Bazley's bounds for two electrons on a 4-sphere

Two electrons on the surface of a 4-sphere in ℝ⁵ have H = −½(∇₁² + ∇₂²) + V, with V = 0.8/r along the chord r, for unit radius. For a radius of 0.8 bohr the energy is E/0.64 hartree. E is the lowest level of symmetry ³P°, whose states are functions of r times z₁ − z₂.

Bounds are rounded outwards (lower ones down, upper ones up). Gaps and other percentages come from the printed numbers.

Write the state as f(r) times the free state with orbital momenta 0 and 1. On f, H = 2 + K + V, and means ⟨…⟩ have the weight r⁵(4 − r²) on [0, 2]. Here Krᵏ = ¼k(k + 8) rᵏ − k(k + 4) rᵏ⁻², so Kr² = −12 + 5r² and Kr⁴ = −32r² + 12r⁴. ⟨Krᵏ⟩ = 0 and ⟨r⟩ = 32/21 give ⟨r⁻¹⟩ = 24/35, ⟨r²⟩ = 12/5, ⟨r³⟩ = 128/33, ⟨r⁴⟩ = 32/5, ⟨r⁵⟩ = 1536/143, ⟨r⁶⟩ = 128/7, ⟨r⁷⟩ = 2048/65, ⟨r⁸⟩ = 384/7 and ⟨r⁹⟩ = 8192/85.

K has eigenfunctions f₀ = 1, f₁ = 1 − (5/12)r² and f₂ = 1 − r² + (7/32)r⁴, at 0, 5 and 12, and ⟨f₁²⟩ = ⟨1 − (5/6)r² + (25/144)r⁴⟩ = 1 − 2 + 10/9 = 1/9 and ⟨f₂²⟩ = ⟨1 − 2r² + (23/16)r⁴ − (7/16)r⁶ + (49/1024)r⁸⟩ = 1 − 24/5 + 46/5 − 8 + 21/8 = 1/40. If P projects on the first n, Schwarz's inequality gives Bazley's V ≥ P(PV⁻¹P)⁻¹P. K plus this smaller operator is an n × n matrix with all other levels untouched, so its levels are lower bounds. V⁻¹ = r/0.8 needs
⟨f₀|r|f₀⟩ = ⟨r⟩ = 32/21
⟨f₀|r|f₁⟩ = ⟨r − (5/12)r³⟩ = 32/21 − 160/99 = −64/693
⟨f₁|r|f₁⟩ = ⟨r − (5/6)r³ + (25/144)r⁵⟩ = 32/21 − 320/99 + 800/429 = 128/819
⟨f₀|r|f₂⟩ = ⟨r − r³ + (7/32)r⁵⟩ = 32/21 − 128/33 + 336/143 = −16/3003
⟨f₁|r|f₂⟩ = ⟨r − (17/12)r³ + (61/96)r⁵ − (35/384)r⁷⟩ = 32/21 − 544/99 + 976/143 − 112/39 = −160/9009
⟨f₂|r|f₂⟩ = ⟨r − 2r³ + (23/16)r⁵ − (7/16)r⁷ + (49/1024)r⁹⟩ = 32/21 − 256/33 + 2208/143 − 896/65 + 392/85 = 2888/85085.
Normalized, V⁻¹ ≈ [[1.905, −0.3463, −0.04212], [−0.3463, 1.758, −0.4212], [−0.04212, −0.4212, 1.697]], which is inverted before rounding.
n = 1 gives the level 0.8/(32/21) ≈ 0.525 < 5, so E − 2 ≥ 0.525.
For n = 2, inverting and adding K gives [[0.5445, 0.1072], [0.1072, 5.5899]], with lowest eigenvalue 3.0672 − √(2.5227² + 0.1072²) ≈ 0.542 < 12, so E − 2 ≥ 0.542.
For n = 3, inverting and adding K gives [[0.5474, 0.1181, 0.0429], [0.1181, 5.6302, 0.1593], [0.0429, 0.1593, 12.6298]], with lowest eigenvalue 0.545 < 21, so E − 2 ≥ 0.544.

From above, ⟨1/r − (5/12)r⟩ = 24/35 − 40/63 = 16/315 and ⟨1/r − (5/6)r + (25/144)r³⟩ = 24/35 − 80/63 + 200/297 = 928/10395 give the Ritz matrix [[0.549, 0.122], [0.122, 5.643]], with lowest eigenvalue 3.096 − √(2.547² + 0.122²) ≈ 0.546. Here are the bounds on E − 2, with gaps relative to V's shift of this level, about 0.545.
n | lower | upper | gap
1 | 0.525 | 0.549 | 4.4%
2 | 0.5422 | 0.5457 | 0.64%
4 | 0.54510 | 0.54544 | 0.062%
8 | 0.545404 | 0.545426 | 0.0040%
16 | 0.5454240 | 0.5454251 | 0.00020%
32 | 0.545424975 | 0.545425016 | 7.5×10⁻⁶%
The last step divides the gap by 0.00020/(7.5×10⁻⁶) ≈ 27 ≈ 2^4.8, and 98% of the rest is the lower bound's, measured from the middle of the final enclosure. Even functions miss the cusp f′(0)/f(0) = 4/25. Inner projections and Rayleigh–Ritz on 6 powers of r, odd ones included (20 ms), give 0.54542501495 ≤ E − 2 ≤ 0.54542501508. Altogether 2.54542501495 ≤ E ≤ 2.54542501508.